Vibrational levels v = 0 to 3 of ⁶Li²⁰⁸Pb

The ⁴Σ⁻ state of ⁶Li²⁰⁸Pb, not rotating and with electron spin ignored, is modelled in cm⁻¹ on the whole line by

H = −2.769 d²/dx² + V, V = 12270y² − 200y³ + 1000y⁴ − 200y⁵, y = 1 − e⁻ˣ < 1.

Here x = 0.98(r − 2.642) for a bond length r in Å, and the reduced mass 5.846 u gives the kinetic coefficient K = 2.769. V was fitted to CCSD(T)/def2-TZVPP energies from 2.23 to 3.41 Å (rms error 3 cm⁻¹ about its unrounded minimum) and made to keep a single well outside that range; the rounded numbers define H.

Enclose the eigenvalues E₀ < … < E₃. Could a single Morse curve have these 4 levels? All claims are about this model, not about experiment.

Bounds, including derived ones and any figure marked "at least", are rounded outwards (lower ones down, upper ones up). Unless stated otherwise, widths and differences come from the printed numbers.

A lower bound on E₃ from a trial function needs one on E₄ first. The Morse curve M = 12400(y − 0.0006)² − 6 lies under V, since V − M ≈ 5.996 + 14.88y − 130y² − 200y³ + 1000y⁴ − 200y⁵ is never negative for y ≤ 1 (Sturm's theorem). Its levels, 370.375(v + ½) − 2.769(v + ½)² − 6, are lower bounds by the min–max principle: E₀ ≥ 178.4, E₁ ≥ 543.3, E₂ ≥ 902.6, E₃ ≥ 1256.3 and E₄ ≥ 1604.6.

As trial functions take φ_v = exp(−(66.31 − v)x − 66.85e⁻ˣ) L_v^(132.62 − 2v)(133.7e⁻ˣ), with L a Laguerre polynomial. They are the eigenfunctions of a Morse curve close to 12374(y − 0.000598)², and their mean energies ε and variances σ² are rational. Kato's inequalities, ε − σ²/(β − ε) ≤ E_v ≤ ε + σ²/(ε − α) for E_(v−1) ≤ α < ε < β ≤ E_(v+1), pass each level's best bound so far to its neighbour. Going down, the first step is 1259.60195 − 7.9175/(1604.6 − 1259.60195) for E₃. Going up from E₀ ≤ 183.7916, the first step is 547.42783 + 2.187/363.63623 for E₁.

v | ε | σ² | lower | upper
0 | 183.79151 | 1.282 | 183.7879 | 183.7916
1 | 547.42783 | 2.187 | 547.4217 | 547.4339
2 | 906.03704 | 3.611 | 906.0268 | 906.0472
3 | 1259.60195 | 7.9175 | 1259.5790 | 1259.6244

Lehmann's method uses all functions at once: if (H − λ)(H − 1604.6) is negative on a j-dimensional space, at least j levels lie between λ and 1604.6, and as at most 4 lie below that, E_(4−j) > λ. Take exp(−(63.31 + k)x − 66.85e⁻ˣ) for k = 0, …, N − 1, which span φ₀ to φ₃ at N = 4. With Ritz values from above, the widths, in parts per million of the fundamental (363.6 cm⁻¹), are as follows. The first row is the table above, and the others are taken before rounding. Only the first row's time includes optimizing the exponents.

functions | E₀ | E₁ | E₂ | E₃ | time
one each | 10 | 34 | 56 | 120 | 400 ms
N = 4 | 0.32 | 2.3 | 11 | 59 | 5 ms
N = 8 | <0.001 | <0.001 | 0.0013 | 0.43 | 9 ms
N = 12 | <0.001 | <0.001 | <0.001 | <0.001 | 10 ms

Combining the same 4 functions divides the width by 31 for E₀, and by 2.0 for E₃. To these digits no ε falls below its level, though only that of φ₀ is an upper bound in general. The best of these enclosures for ⁶Li²⁰⁸Pb, rounded outwards, are:

v | E_v | E_v − 2E_(v−1) + E_(v−2)
0 | [183.78909, 183.78910] | –
1 | [547.42746, 547.42747] | –
2 | [906.03639, 906.03640] | [−5.02946, −5.02942]
3 | [1259.59664, 1259.59665] | [−5.04870, −5.04866]

A Morse spectrum has equal second differences, so these levels are not one. Extrapolating it from the lowest three gives 3E₂ − 3E₁ + E₀ for v = 3. That lies in [1259.61585, 1259.61592], and is too high by at least 0.019 cm⁻¹.

Gaps and ratios use the printed bounds unless stated. Intermediate decimals and uncertified values are each rounded from full precision.